Using the spin of an open shell in a 2-RDM bound: 7 electrons in 7 orbitals of the radical [C]1=CC1 with its C1–C3 bond stretched to 2.30 Å

The radical C₃H₃ (SMILES [C]1=CC1, with its heavy atoms numbered from the left), with its C1–C3 bond stretched from 1.48 to 2.30 Å. Bond lengths in Å: C1–C2 1.34; C2–C3 1.37. We keep 7 electrons in 7 atom-centred combinations of ROHF/cc-pVDZ orbitals of the doublet, and freeze the other 14. They are 1 = sp(C1→C2), 2 = sp(C2→C1), 3 = sp(C1), 4 = p(C1), 5 = p(C2), 6 = p(C3), 7 = p′(C1).

H = Σ h_pq E_pq + ½ Σ (pq|rs)(E_pq E_rs − δ_qr E_ps), where E_pq = a_p†a_q + b_p†b_q, and a and b annihilate up and down electrons. Our bounds are for this finite model, defined by these rounded integrals, with h_pq = h_qp, (pq|rs) = (qp|rs) = (rs|pq) and all others zero. Repulsion integrals under 3 were replaced by their mean field. All energies are in millihartree.
h11 = −3272, h22 = −2989, h33 = −2928, h44 = −2902, h55 = −2599, h66 = −1848, h77 = −2920, h12 = −664, h13 = −144, h17 = 12, h23 = 5, h27 = 10, h37 = 16, h45 = −115, h46 = −19, h56 = −108
(11|11) = 849, (11|22) = 558, (11|33) = 531, (11|44) = 619, (11|55) = 414, (11|66) = 240, (11|77) = 624, (22|22) = 845, (22|33) = 343, (22|44) = 411, (22|55) = 633, (22|66) = 305, (22|77) = 412, (33|33) = 640, (33|44) = 542, (33|55) = 279, (33|66) = 191, (33|77) = 558, (44|44) = 597, (44|55) = 338, (44|66) = 214, (44|77) = 545, (55|55) = 628, (55|66) = 320, (55|77) = 332, (66|66) = 569, (66|77) = 221, (77|77) = 617
(12|12) = 18, (13|13) = 24, (14|14) = 76, (15|15) = 4, (17|17) = 70, (23|23) = 20, (24|24) = 4, (25|25) = 75, (27|27) = 3, (34|34) = 83, (35|35) = 3, (37|37) = 90, (45|45) = 7, (47|47) = 31, (56|56) = 5
(11|12) = 34, (11|13) = 24, (11|23) = −14, (11|46) = 8, (11|56) = −8, (22|12) = 27, (22|13) = 20, (22|17) = −3, (22|23) = −79, (22|45) = −4, (22|46) = 3, (22|56) = −15, (33|12) = −12, (33|13) = −29, (33|23) = 43, (33|45) = −16, (33|46) = 7, (33|56) = −4, (44|12) = 8, (44|13) = 18, (44|23) = 11, (44|45) = −6, (44|46) = 7, (44|56) = −5, (55|12) = 4, (55|13) = 19, (55|17) = −3, (55|23) = −54, (55|45) = −12, (55|56) = −6, (66|13) = 9, (66|17) = −13, (66|23) = −17, (66|27) = −3, (66|37) = −15, (66|45) = −5, (66|46) = 6, (77|12) = 4, (77|13) = 16, (77|23) = 12, (77|45) = −9, (77|46) = 7, (77|56) = −4
(12|13) = 5, (12|23) = −7, (12|45) = 7, (13|23) = −12, (13|45) = 3, (14|15) = 9, (14|24) = 7, (14|25) = 25, (14|34) = 47, (14|35) = −5, (15|24) = 3, (15|25) = 4, (15|34) = 5, (17|37) = 46, (24|25) = 9, (24|34) = 8, (25|26) = −7, (25|34) = 12, (25|35) = −11, (27|37) = 5, (34|35) = −10

How cheaply can we narrow the window on the energy E of the lowest doublet, and how much comes from its spin alone? The variational 2-RDM (two-electron reduced density matrix) lower bound, or bootstrap, is a semidefinite program. Its unknowns are the one- and two-body moments (expectation values), and it minimizes ⟨H⟩ under conditions that the true state meets. The moments that it finds, the minimizer, need not be those of any state. They can be taken real, and averaged over spin rotations and the changes of orbitals' signs that leave H unchanged. For an open shell, averaging over rotations makes the program smaller but the bound weaker. We start with the sum rules ⟨N⟩ = 7, ⟨E_pq N⟩ = 7⟨E_pq⟩ and ⟨S²⟩ = ¾, and with ⟨O†O⟩ ≥ 0 for every O that removes two electrons (the P condition), adds two (Q) or moves one (G). Our plan from the start is to take the state with Sz = S in place of the average over rotations. In the first step we compare that with some cheap conditions, and then we set a target for the gap. At each later step we try further conditions, going on to larger ones, up to a limit, if none gains much. We shortlist them by their results, and from that list keep the cheapest that meets the target, or else the cheapest that gains at least three quarters as much as the best.

For orbital 1, say, α1 = a1†a1, β1 = b1†b1, α1′ = 1 − α1, n1 = E11, q1 = n1 − 1, S1 is its spin, and s1 projects on single occupation. A configuration lists the number of electrons in each orbital. The upper bound comes from a trial state, here the lowest doublet eigenvector, at −12650.47. Its main configurations, with their weights rounded down, are 1121110 31.9%, 0221110 13.1%, 2021110 12.1%, 1120210 6.9%, 1122010 5.4%, 2020210 4.0%. Numbers are computed in floating point unless they are called proved. Proved bounds are rounded outwards. Unproved energies and gains can be off by 1 in their last digit, as we round them so that they add up. Working uses the printed numbers, an expectation value given without working uses the unrounded moments, and a 0 may be a small number rounded.

Step 1. P, Q and G give −12672.60, which leaves a gap of 22.13. We show a few of the moments, rounded, in units of 10⁻³. We mostly pick ones that differ a lot from the trial state's, or that a test below depends on.
moment | meaning | trial state | minimizer
n7 | electrons in p′(C1) | 44 | 123
S1·S7 | spin correlation of sp(C1→C2) and p′(C1) | 0 | 9
S3·S4 | spin correlation of sp(C1) and p(C1) | 0 | 14
S4·S6 | spin correlation of p(C1) and p(C3) | 138 | 117
S4·S7 | spin correlation of p(C1) and p′(C1) | 0 | 27
S5·S6 | spin correlation of p(C2) and p(C3) | −230 | −298
E65 | an electron from p(C2) to p(C3) | 547 | 580
Against the trial state, the minimizer changes the terms of H that move no electrons by −15.0. Among the others, it saves most on moving an electron from p(C2) to p(C3) (−9.6), then an electron from sp(C1) to sp(C1→C2) (−6.2), then a pair from sp(C1) to p(C1) (−4.1).

In this step we search separately for inequalities that involve the total spin, and reserve up to two numbered tests for them, even if other kinds of test promise more. To find the other numbered tests, we scan thousands of simple inequalities and equations at the minimizer, and pick a few that it breaks, favouring short ones with a large estimated gain.

(1) Let T = S3 + S7, the spin of sp(C1) and p′(C1), and R = S − T. They must couple to spin ½, so T·S = ½(S² + T² − R²) is 0 if T² = 0, and otherwise has these ranges: T² = ¾, −¼ to ¾; T² = 2, −½ to 1. So T² − T·S ≥ 0.
⟨T·R⟩ = ⟨S1·S3 + S2·S3 + S3·S4 + S3·S5 + S3·S6 + S1·S7 + S2·S7 + S4·S7 + S5·S7 + S6·S7⟩ = −1 + (−2) + 14 + 0 + (−5) + 9 + (−10) + 27 + (−2) + 5 = 35
With T·S = T² + T·R, ⟨T² − T·S⟩ = ⟨−T·R⟩ = −35, which is impossible. The trial state gives 1.9.

(2) While p′(C1) holds one electron, the other orbitals have spin 0 or 1, to make ½ in all. Then S7·S = ½(S² + S7² − (S − S7)²) is ¾ or −¼. So S7·S ≤ ¾ s7.
⟨S7·S⟩ = ⟨¾ s7 + S1·S7 + S2·S7 + S3·S7 + S4·S7 + S5·S7 + S6·S7⟩ = ¾(67) + 9 + (−10) + 6 + 27 + (−2) + 5 ≈ 85
⟨¾ s7 − S7·S⟩ = ¾(67) − 85 ≈ −35, which is impossible. The trial state gives 0.1.

(3) An odd number of electrons in p(C1), p(C2) and p(C3) leaves a net spin. With Y = q4 + q5 + q6 and T = S4 + S5 + S6, Y + 2Tz is odd, so its square is at least 1, and averaging over rotations gives 3Y² + 4T² ≥ 3.
⟨Y²⟩ = ⟨3 − s4 − s5 − s6 + 2 q4q5 + 2 q4q6 + 2 q5q6⟩ = 3000 − 730 − 641 − 828 + 2(−223) + 2(−34) + 2(−137) = 13
⟨T²⟩ = ⟨¾ s4 + ¾ s5 + ¾ s6 + 2 S4·S5 + 2 S4·S6 + 2 S5·S6⟩ = ¾(730) + ¾(641) + ¾(828) + 2(−339) + 2(117) + 2(−298) ≈ 609
⟨3Y² + 4T² − 3⟩ = 3(13) + 4(609) − 3000 = −525, which is impossible. The trial state gives 32.

Erdahl's T1 condition is ⟨O†O + OO†⟩ ≥ 0 for any sum O of products of three annihilators. The three-body terms cancel. T2 is like T1, but for products of a creator followed by two annihilators. Three sets in braces give the orbitals for each of O's three factors. Doublet or quartet limits O to that spin. We can ask that a few orbitals have a positive reduced density matrix, with only the electron numbers and spins that the other orbitals can complete. Its higher moments are new unknowns, shared with any other condition on those orbitals. Three-positivity is ⟨O†O⟩ ≥ 0 for every O with terms of degree one and three, with the three-body moments as new unknowns.
A condition's cost is its number of Lagrange multipliers: one for an equation or inequality, and r(r + 1)/2 for each spin block with r rows, which makes 3724 for P, Q and G. Its least eigenvalue is that of its matrix at the current minimizer, in the moments' units, with a row for each distinct product of operators. Its gain is the rise in the bound when we add it and solve again. A density matrix has a row for each allowed state. Higher moments are chosen to make the least eigenvalue as large as possible, even where kept conditions share them.
Instead of averaging over rotations, we can take the member |ψ⟩ of the multiplet with Sz = S. Its up and down moments are then separate unknowns, the sum rules say that N↑ − 4, N↓ − 3 and S₊ = Σ a_p†b_p annihilate it, and each block has one change in Sz instead of one spin.
To search for good orbitals for a type of condition, we estimate the gains of many choices, solve with up to three of the most promising, and list the best. Other candidates may just take the orbitals of a numbered test. In all we solve with 16 conditions, and list 10.
condition | cost | least eigenvalue | gain
(2) alone | 1 | – | 1.07
(1) alone | 1 | – | 0.93
(1) for every choice of orbitals | 21 | – | 0.93
(3) for every choice of orbitals | 35 | – | 4.06
density matrix of {4,5,6} | 105 | −1.8 | 5.56
T2 on {4,5,6}†{4,6}{5,6} | 276 | −28 | 4.02
T1 on {3,5}{3,4,6}{1,3,5,6,7} | 846 | −22 | 6.16
three-positivity on {4,5,6} | 1094 | −26 | 5.51
quartet T2 on {1,3,4,5,7}†{1,3,4,5,6}{2,3,4,5,6} | 2850 | −17 | 5.98
P, Q and G for Sz = S | 10675 | – | 10.66
Taking Sz = S gains most in this table, but we put a low cap on the others' cost. Adding all of T1 instead would gain 14.60 at a cost of 6958. As planned, we take Sz = S from now on, and the gap falls to 11.47. We set a target of 1.

Step 2. The unit is now 10⁻⁴.
moment | meaning | trial state | minimizer
n7 | electrons in p′(C1) | 437 | 730
α6 − β6 | spin density of p(C3) | 7021 | 6845
α7 − β7 | spin density of p′(C1) | 0 | 224
S1·S2 | spin correlation of sp(C1→C2) and sp(C2→C1) | −4111 | −4250
E13 | an electron from sp(C1) to sp(C1→C2) | 113 | 137

(4) X = β1 + β2 − β6 takes integer values, so X(X − 1) ≥ 0.
⟨½X(X − 1)⟩ = ⟨β6 + β1β2 − β1β6 − β2β6⟩ = 1675 + 5 − 818 − 878 = −16, which is impossible. The trial state gives 15.8. Mixing in 16/31.8 ≈ 50% of the trial state would repair it, so alone it can close at most that much of the gap.

(5) In a doublet, the spins of p(C1) and p(C2) are correlated equally along every axis, since 3 S4z S5z − S4·S5 has spin 2, which can't couple ½ to ½.
⟨3 S4z S5z − S4·S5⟩ = ⟨½ α4α5 − ½ β4α5 − ½ α4β5 + a4†b5†b4a5 + ½ β4β5⟩ = ½(1343) − ½(1576) − ½(4490) + 2310 + ½(16) = −43.5, which is impossible.

Braces limit O to some orbitals. Spin-resolved P, Q and G count only the part of O|ψ⟩ whose spin equals its Sz = M ≥ 0. With O′ = [S₊, O] and O″ = [S₊, O′], its squared norm is ⟨O†O⟩ − ⟨O′†O′⟩/(2M + 2) + ⟨O″†O″⟩/(2(2M + 2)(2M + 3)). The quadrupole sum rules say that all two-body operators of spin 2 have zero expectation in a doublet.
We solve with 12 conditions, and list 9.
condition | cost | least eigenvalue | gain
(4) alone | 1 | – | 0.08
quadrupole sum rules | 231 | – | 0.77
density matrix of {1,2,3} | 232 | – | 1.48
density matrix of {1,2,6} | 232 | – | 0.35
spin-resolved Q | 1456 | −152 | 0.45
spin-resolved P | 1456 | −104 | 0.64
T1 on {3,5,6}{3,4,5,7}{4,5,6,7} | 2462 | −128 | 1.88
T1 on {3,4,5,6,7} | 2660 | −128 | 1.91
spin-resolved G | 6076 | −193 | 1.97
We keep the density matrix of {1,2,3}, and the gap falls to 9.99.

Step 3.
moment | meaning | trial state | minimizer
n7 | electrons in p′(C1) | 437 | 706
α6 − β6 | spin density of p(C3) | 7021 | 6846
α7 − β7 | spin density of p′(C1) | 0 | 220
S1·S2 | spin correlation of sp(C1→C2) and sp(C2→C1) | −4111 | −4198
E13 | an electron from sp(C1) to sp(C1→C2) | 113 | 129

(6) This tests the amplitude for moving an electron from sp(C1) to sp(C2→C1) with the T2 operators u = b3†a1a2, v = b2†a1a2 and w = b4†a1a4, writing (u,v) for ⟨u†v + vu†⟩.
(u,u) = ⟨α1α2β3′ + α1′α2′β3⟩ = ⟨1 − α1 − α2 − β3′ + α1α2 + α1β3′ + α2β3′⟩ = 10000 − 5009 − 4992 − 338 + 12 + 164 + 173 = 10
(v,v) = ⟨α1α2β2′ + α1′α2′β2⟩ = ⟨β2 + α1α2 − α1β2 − α2β2⟩ = 5140 + 12 − 2884 − 2257 = 11
(w,w) = ⟨α1α4β4′ + α1′α4′β4⟩ = ⟨β4 + α1α4 − α1β4 − α4β4⟩ = 2591 + 3426 − 1100 − 1202 = 3715
(u,v) = ⟨b2†b3 − b2†b3α1 − b2†b3α2⟩ = −8 − (−51) − 47 = −4
(u,w) = ⟨−a2†b4†b3a4⟩ = −215
(v,w) = ⟨−a2†b4†b2a4⟩ = −183
For O = 12u + 11v + w, (O,O) = 144(10) + 121(11) + 3715 + 264(−4) + 24(−215) + 22(−183) = −3756, which is impossible. The trial state gives 2289. So alone it can close at most 3756/6045 ≈ 62% of the gap.

We solve with 14 conditions, and list 11.
condition | cost | least eigenvalue | gain
(6) alone | 1 | – | 0.20
(6) with any coefficients | 6 | −15 | 0.21
quadrupole sum rules | 231 | – | 0.75
density matrix of {4,5,6} | 232 | – | 0.87
density matrices of {1,2,4}, {1,2,5}, {3,4,7} and {4,5,6} | 928 | – | 2.43
T2 on {4,5,6}†{4,5}{4,6} | 1020 | −67 | 0.50
spin-resolved P | 1456 | −84 | 0.60
spin-resolved Q | 1456 | −150 | 0.36
T1 on {1,2,4,5,6} | 2660 | −67 | 1.97
T2 on {3,4,5,6}†{4,6}{3,4,5,6} | 5112 | −99 | 0.78
spin-resolved G | 6076 | −177 | 1.71
We keep the density matrices of {1,2,4}, {1,2,5}, {3,4,7} and {4,5,6}, and the gap falls to 7.56.

Step 4.
moment | meaning | trial state | minimizer
n7 | electrons in p′(C1) | 437 | 578
α6 − β6 | spin density of p(C3) | 7021 | 6894
α7 − β7 | spin density of p′(C1) | 0 | 97
S1·S2 | spin correlation of sp(C1→C2) and sp(C2→C1) | −4111 | −4166
E13 | an electron from sp(C1) to sp(C1→C2) | 113 | 161
Against the trial state, the minimizer changes the terms of H that move no electrons by −6.2. Among the others, it saves most on moving an electron from sp(C1) to sp(C1→C2) (−4.6).

(7) This tests the amplitude for moving an electron from sp(C1) to sp(C2→C1) with the T2 operators u = b3†a1a2, v = b2†a1a2, w = b7†a2a7 and x = b4†a1a4.
(u,u) = ⟨α1α2β3′ + α1′α2′β3⟩ = ⟨1 − α1 − α2 − β3′ + α1α2 + α1β3′ + α2β3′⟩ = 15
(v,v) = ⟨α1α2β2′ + α1′α2′β2⟩ = ⟨β2 + α1α2 − α1β2 − α2β2⟩ = 23
(w,w) = ⟨α2α7β7′ + α2′α7′β7⟩ = ⟨β7 + α2α7 − α2β7 − α7β7⟩ = 52
(x,x) = ⟨α1α4β4′ + α1′α4′β4⟩ = ⟨β4 + α1α4 − α1β4 − α4β4⟩ = 3747
(u,v) = ⟨b2†b3 − b2†b3α1 − b2†b3α2⟩ = −7
(u,w) = ⟨a1†b7†b3a7⟩ = −17
(u,x) = ⟨−a2†b4†b3a4⟩ = −238
(v,w) = ⟨a7†b2†b7a1⟩ = −1
(v,x) = ⟨−a2†b4†b2a4⟩ = −166
(w,x) = 0
For O = 12u + 8v + 3w + x, (O,O) = 144(15) + 64(23) + 9(52) + 3747 + 192(−7) + 72(−17) + 24(−238) + 48(−1) + 16(−166) + 6(0) = −3137, which is impossible. The trial state gives 2310. So alone it can close at most 3137/5447 ≈ 58% of the gap.

(8) In a doublet, the spins of p(C1) and p(C3) are correlated equally along every axis, since S4·S6 − 3 S4z S6z has spin 2, which can't couple ½ to ½.
⟨S4·S6 − 3 S4z S6z⟩ = ⟨−½ α4α6 + ½ β4α6 + ½ α4β6 − a4†b6†b4a6 − ½ β4β6⟩ = −½(5636) + ½(2403) + ½(1382) − (−914) − ½(27) = −25, which is impossible.

T2′ extends T2 by letting each of its two squares add its own single annihilators, on any of the same orbitals, to O.
We solve with 15 conditions, and list 12.
condition | cost | least eigenvalue | gain
(7) alone | 1 | – | 0.12
quadrupole sum rules | 231 | – | 0.36
density matrix of {1,3,4} | 232 | – | 0.40
density matrices of all pairs | 546 | – | 0.00
density matrices of {1,3,4}, {1,3,7}, {2,3,4} and {4,5,7} | 928 | – | 0.88
spin-resolved Q | 1456 | −104 | 0.14
spin-resolved P | 1456 | −75 | 0.26
T2 on {1,2,3}†{1,3}{4,5} | 1488 | −64 | 0.53
T1 on {1,3,4,5,7} | 2660 | −65 | 0.91
spin-resolved G | 6076 | −109 | 1.02
T1 on {1,2,3,4,5,6} | 8610 | −73 | 3.17
T2′ on {3,4,5}†{1,3,4,5,6}{1,3,4,5,6} | 14270 | −112 | 1.03
We keep T1 on {1,2,3,4,5,6}, and the gap falls to 4.39.

Step 5.
moment | meaning | trial state | minimizer
n7 | electrons in p′(C1) | 437 | 569
α6 − β6 | spin density of p(C3) | 7021 | 6931
α7 − β7 | spin density of p′(C1) | 0 | 81
S1·S5 | spin correlation of sp(C1→C2) and p(C2) | −167 | −225
E13 | an electron from sp(C1) to sp(C1→C2) | 113 | 137

(9) In a doublet, the spins of p(C1) and p′(C1) are correlated equally along every axis, since 3 S4z S7z − S4·S7 has spin 2, which can't couple ½ to ½.
⟨3 S4z S7z − S4·S7⟩ = ⟨½ α4α7 − ½ β4α7 − ½ α4β7 + a4†b7†b4a7 + ½ β4β7⟩ = ½(167) − ½(126) − ½(158) + (−10) + ½(93) = −22, which is impossible.

We solve with 12 conditions, and list 11.
condition | cost | least eigenvalue | gain
quadrupole sum rules | 231 | – | 0.27
density matrix of {1,3,4} | 232 | – | 0.15
density matrices of all pairs | 546 | – | 0.00
spin-resolved Q | 1456 | −81 | 0.11
spin-resolved P | 1456 | −46 | 0.11
spin-resolved G | 6076 | −82 | 0.49
T1 on {2,3,7}{1,2,4,5,7}{1,3,4,5,7} | 7022 | −35 | 0.67
T1 on {1,2,3,4,5,7} | 8610 | −38 | 0.83
T2′ on {3,4,5}†{1,3,4,5,6}{1,3,4,5,6} | 14270 | −30 | 0.20
all of T1 | 23016 | −56 | 1.51
T2 on {1,3,4,5,6,7}†{3,4,5,7}{3,4,5,6,7} | 45480 | −64 | 0.60
We keep all of T1, and the gap falls to 2.88.

In one more step we solve with 7 conditions, but the one that we would keep narrows the gap by only 8%. We stop without it.

The bound falls short of the target. All three spin-resolved conditions and the quadrupole sum rules, in place of our additions, would leave 8.72. Leaving out each addition in turn would lose 0.71, 0.37, 0.00 and 1.51. For comparison, P, Q and G for Sz = S would leave 3.72 with all of T1 at a cost of 23016, or 0.18 with all of T2′ at a cost of 276276.

For the conditions that we kept, the Lagrange multipliers write H as a constant plus terms with nonnegative expectation values (a sum-of-squares certificate, too long to print). Rounding them and the trial state, checking in exact arithmetic and rounding the result outwards proves −12653.36 ≤ E ≤ −12650.47.
Evaluating the certificate in the trial state shows where the remaining gap is, rounded so as to add up: 0.16 in P, 0.10 in Q, 0.78 in G, 0.27 in the density matrix of {1,2,3}, 0.18 in the density matrices of {1,2,4}, {1,2,5}, {3,4,7} and {4,5,6} and 1.39 in all of T1. The other condition has under 0.01.